5-state Potts model on the trillium lattice, with J₁, J₂ and J₃

The infinite trillium lattice has sites (2,1,−1), (0,0,0), (−1,2,1), (1,−1,2), repeated with periods (4,0,0), (0,4,0) and (0,0,4), with metric R² = x² + y² + z². Each site has one of 5 colours s, and H = Σ J δ(sᵢ, sⱼ), counting each pair once, with couplings labelled by symmetry class.

class | R² | example | pairs per site
1 | 6 | (2,1,−1) to (0,0,0) | 3
2 | 14 | (0,0,0) to (3,2,1) | 6
3 | 16 | (0,0,0) to (4,0,0) | 3

Bound the ground-state energy per site, E₀, for (J₁, J₂, J₃) = (3, −2, 1), (−5, 1, 1), (5, −1, 2) and (5, 2, 1).

With spatial averages P = ⟨δ(sᵢ, sⱼ)⟩, the energy per site is E = 3J₁P₁ + 6J₂P₂ + 3J₃P₃. An inequality that holds in every state of a small cluster can be averaged over all the cluster's symmetry images. That makes it a linear constraint on these moments in any configuration, periodic or not. Below, a, b, c, … are the values on a cluster's sites, in order, and brackets give the classes of their pairs. Each step adds a constraint that the last optimum violates, and minimizes E again. The steps were picked from a wider search, with the final certificate known.

For (3, −2, 1), E = 9P₁ − 12P₂ + 3P₃. Term by term, E ≥ −12 at the moments (P₁, P₂, P₃) = (0, 1, 0).
On the triangle a (0,0,0), b (3,2,1), c (1,3,2) [bc in class 1; ab, ac in 2], weights −1, 1, 1 give ⟨Σ N²⟩ = 3 + 2P₁ − 4P₂ ≥ 1, or L₁ = 1 + P₁ − 2P₂ ≥ 0. Here N is the total weight of the sites of one colour, and 5 integers with a given sum have the least Σ N² when as equal as possible. It was −1 at the last optimum; now linear programming gives E ≥ −6 at (0, 1/2, 0).
On the tetrahedron a (0,0,0), b (3,2,1), c (1,3,2), d (2,1,3) [bc, bd, cd in 1; ab, ac, ad in 2], weights −1, 1, 1, 1 give ⟨Σ N²⟩ = 4 + 6P₁ − 6P₂ ≥ 1+1, or L₂ = 1 + 3P₁ − 3P₂ ≥ 0. It was −1/2; now E ≥ −5 at (1/3, 2/3, 0).
On (0,0,0), (4,0,0), (2,1,3) [ac, bc in 2; ab in 3], weights 1, 1, −1 give ⟨Σ N²⟩ = 3 − 4P₂ + 2P₃ ≥ 1, or L₃ = 1 − 2P₂ + P₃ ≥ 0. It was −1/3; now E ≥ −9/2 at (1/6, 1/2, 0).
The certificate is E + 9/2 = 3L₂ + (3/2)L₃ + (3/2)P₃, in which no term is negative. From above, a search of periodic cells suggests colour 1 at (2,1,−13), (−1,2,−11), (1,−1,−10), (0,0,−8), (3,−2,−7), (5,−1,−6), (2,1,−5), (4,4,−4), (−1,−2,−3), (1,3,−2), (2,5,−1), (0,0,0), (3,2,1), (1,−1,2), (−2,1,3), (4,0,4), (−1,−2,5), (5,3,6), (2,1,7), (0,4,8), (−1,2,9), (1,−1,10), (4,0,12), (2,1,15); colour 2 at (3,2,−11), (2,5,−9), (4,0,−8), (−1,−2,−7), (1,−1,−6), (−2,1,−5), (0,4,−4), (3,−2,−3), (5,3,−2), (−2,5,−1), (4,0,0), (−1,2,1), (5,−1,2), (2,1,3), (0,0,4), (3,−2,5), (1,3,6), (−2,1,7), (4,4,8), (3,2,9), (5,−1,10), (2,5,11), (0,0,12), (1,3,14); colour 3 at (0,0,−12), (2,1,−9), (−1,2,−7), (1,3,−6), (−2,5,−5), (0,0,−4), (3,2,−3), (5,−1,−2), (2,1,−1), (4,4,0), (3,−2,1), (1,3,2), (−2,5,3), (4,4,4), (−1,2,5), (5,−1,6), (2,5,7), (0,0,8), (3,−2,9), (1,3,10), (2,1,11), (−1,2,13), (1,−1,14), (0,0,16); otherwise colour 4, with periods (8,0,0), (0,8,0), (4,4,24) (96-site cell). Per cell 28 of 288, 248 of 576 and 2 of 288 pairs are alike, and the moments are (7/72, 31/72, 1/144), so −9/2 ≤ E₀ ≤ −205/48. The gap, (3/2)·(7/48) + (3/2)·(1/144) = 11/48, comes from L₃ = 7/48 and P₃ = 1/144. The search did not close it.
Relative to the ordering energy (a uniformly random configuration’s energy minus this one’s), 205/48, the gap went 181%, 40%, 17%, 5.4%, and dropping one constraint widens it to 40% (L₂) or 17% (L₃). The simpler choice of colour 1 at (1,3,−2), (0,0,0), (3,2,1), (−2,1,3); colour 2 at (1,−1,−2), (0,4,0), (3,−2,1), (2,1,3); colour 3 at (2,1,−1), (4,0,0), (−1,2,1), (1,−1,2); otherwise colour 4, with periods (4,4,4), (4,−4,4), (−4,4,4) (16-site cell) has moments (1/12, 5/12, 0), so the certificate's nonzero term is L₃ = 1/6, and it lies (3/2)·(1/6) = 1/4 above the lower bound.

For (−5, 1, 1), E = −15P₁ + 6P₂ + 3P₃. With L₁ to L₃, E ≥ −15 at (1, 0, 0).
On (2,1,−1), (0,0,0), (−1,2,1) [ab, bc in 1; ac in 2], weights 1, −1, 1 give ⟨Σ N²⟩ = 3 − 4P₁ + 2P₂ ≥ 1, or L₄ = 1 − 2P₁ + P₂ ≥ 0. It was −1; now E ≥ −33/4 at (3/4, 1/2, 0).
On (2,1,−1), (0,0,0), (4,0,0) [ab, ac in 1; bc in 3], weights −1, 1, 1 give ⟨Σ N²⟩ = 3 − 4P₁ + 2P₃ ≥ 1, or L₅ = 1 − 2P₁ + P₃ ≥ 0. It was −1/2; now E ≥ −15/2 at (1/2, 0, 0).
On the tetrahedron a (2,1,−1), b (0,0,0), c (−1,2,1), d (1,−1,2) [ab, bc, bd in 1; ac, ad, cd in 2], weights 1, −1, 1, 1 give ⟨Σ N²⟩ = 4 − 6P₁ + 6P₂ ≥ 1+1, or L₆ = 1 − 3P₁ + 3P₂ ≥ 0. It was −1/2; now E ≥ −7 at (2/3, 1/3, 1/3).
The certificate is E + 7 = 3L₄ + 3L₅ + L₆. Take colour 1 where y + z ≡ 0, 3, 5 mod 8; otherwise colour 2 (8-site cell). Per cell 16 of 24, 16 of 48 and 8 of 24 pairs are alike, which matches the optimum, so E₀ = −7.
Relative to the ordering energy, −6/5 + 7 = 29/5, the gap went 138%, 22%, 8.6%, 0, and dropping one constraint reopens it to 17% (L₄), 22% (L₅) or 8.6% (L₆). For general couplings the multipliers are −3J₁ − 6J₂ − 6J₃ on L₄, 3J₃ on L₅ and J₁ + 4J₂ + 2J₃ on L₆. Varying J₂ alone, the proof holds for 3/4 ≤ J₂ ≤ 3/2. Below 3/4 the structure is beaten by colour 1 everywhere, with moments (1, 1, 1).

For (5, −1, 2), E = 15P₁ − 6P₂ + 6P₃. With L₁ to L₆, E ≥ −2 at (0, 1/3, 0).
The certificate is E + 2 = 2L₂ + 9P₁ + 6P₃. Take colour 1 where x + 2y − z ≡ 0, 6, 13 mod 20; colour 2 for 5, 12, 18; colour 3 for 4, 10, 17; colour 4 for 1, 8, 14; otherwise colour 5 (20-site cell). Per cell 0 of 60, 40 of 120 and 0 of 60 pairs are alike, which matches the optimum, so E₀ = −2.
Relative to the ordering energy, 3 + 2 = 5, dropping one constraint reopens the gap to 20% (L₂). As P₂ = 1/3 − (1/3)L₂ + P₁, any configuration within ε of E₀ has 1/3 − (1/6)ε ≤ P₂ ≤ 1/3 + (1/9)ε.

For (5, 2, 1), E = 15P₁ + 12P₂ + 3P₃. With L₁ to L₆, E ≥ 0 at (0, 0, 0).
On a (2,1,−1), b (0,0,0), c (4,0,0), d (3,−2,1), e (1,−1,2), f (2,1,3) [ab, ac, be, cd, de, ef in 1; ad, ae, bd, bf, ce, cf, df in 2; af, bc in 3], unit weights give ⟨Σ N²⟩ = 6 + 12P₁ + 14P₂ + 4P₃ ≥ 4+1+1+1+1, or L₇ = −1 + 6P₁ + 7P₂ + 2P₃ ≥ 0. It was −1; now E ≥ 3/2 at (0, 0, 1/2).
On a (2,1,−1), b (0,0,0), c (4,0,0), d (3,−2,1), e (3,2,1), f (1,−1,2), g (2,1,3) [ab, ac, ae, bf, cd, ce, df, eg, fg in 1; ad, af, bd, be, bg, cf, cg, dg, ef in 2; ag, bc, de in 3], unit weights give ⟨Σ N²⟩ = 7 + 18P₁ + 18P₂ + 6P₃ ≥ 4+4+1+1+1, or L₈ = −2 + 9P₁ + 9P₂ + 3P₃ ≥ 0. It was −1/2; now E ≥ 2 at (0, 0, 2/3).
The certificate is E − 2 = L₈ + 6P₁ + 3P₂. Take colour 1 where 4y − z ≡ 0, 9 mod 12; colour 2 for 1, 4; colour 3 for 5, 8; colour 4 for 3, 7, 11; otherwise colour 5 (12-site cell). Per cell 0 of 36, 0 of 72 and 24 of 36 pairs are alike, which matches the optimum, so E₀ = 2.
Relative to the ordering energy, 6 − 2 = 4, the gap went 50%, 13%, 0, and dropping one constraint reopens it to 13% (L₈). For general couplings the multipliers are J₃ on L₈, 3J₁ − 9J₃ on P₁ and 6J₂ − 9J₃ on P₂. Varying J₃ alone, the proof holds for 0 ≤ J₃ ≤ 4/3. Below 0 the structure is beaten by colour 1 where x ≡ 2 mod 4; colour 2 for 3; colour 3 for 0; otherwise colour 4 (4-site cell), with moments (0, 0, 1).

The searches whose results were kept took 4 s.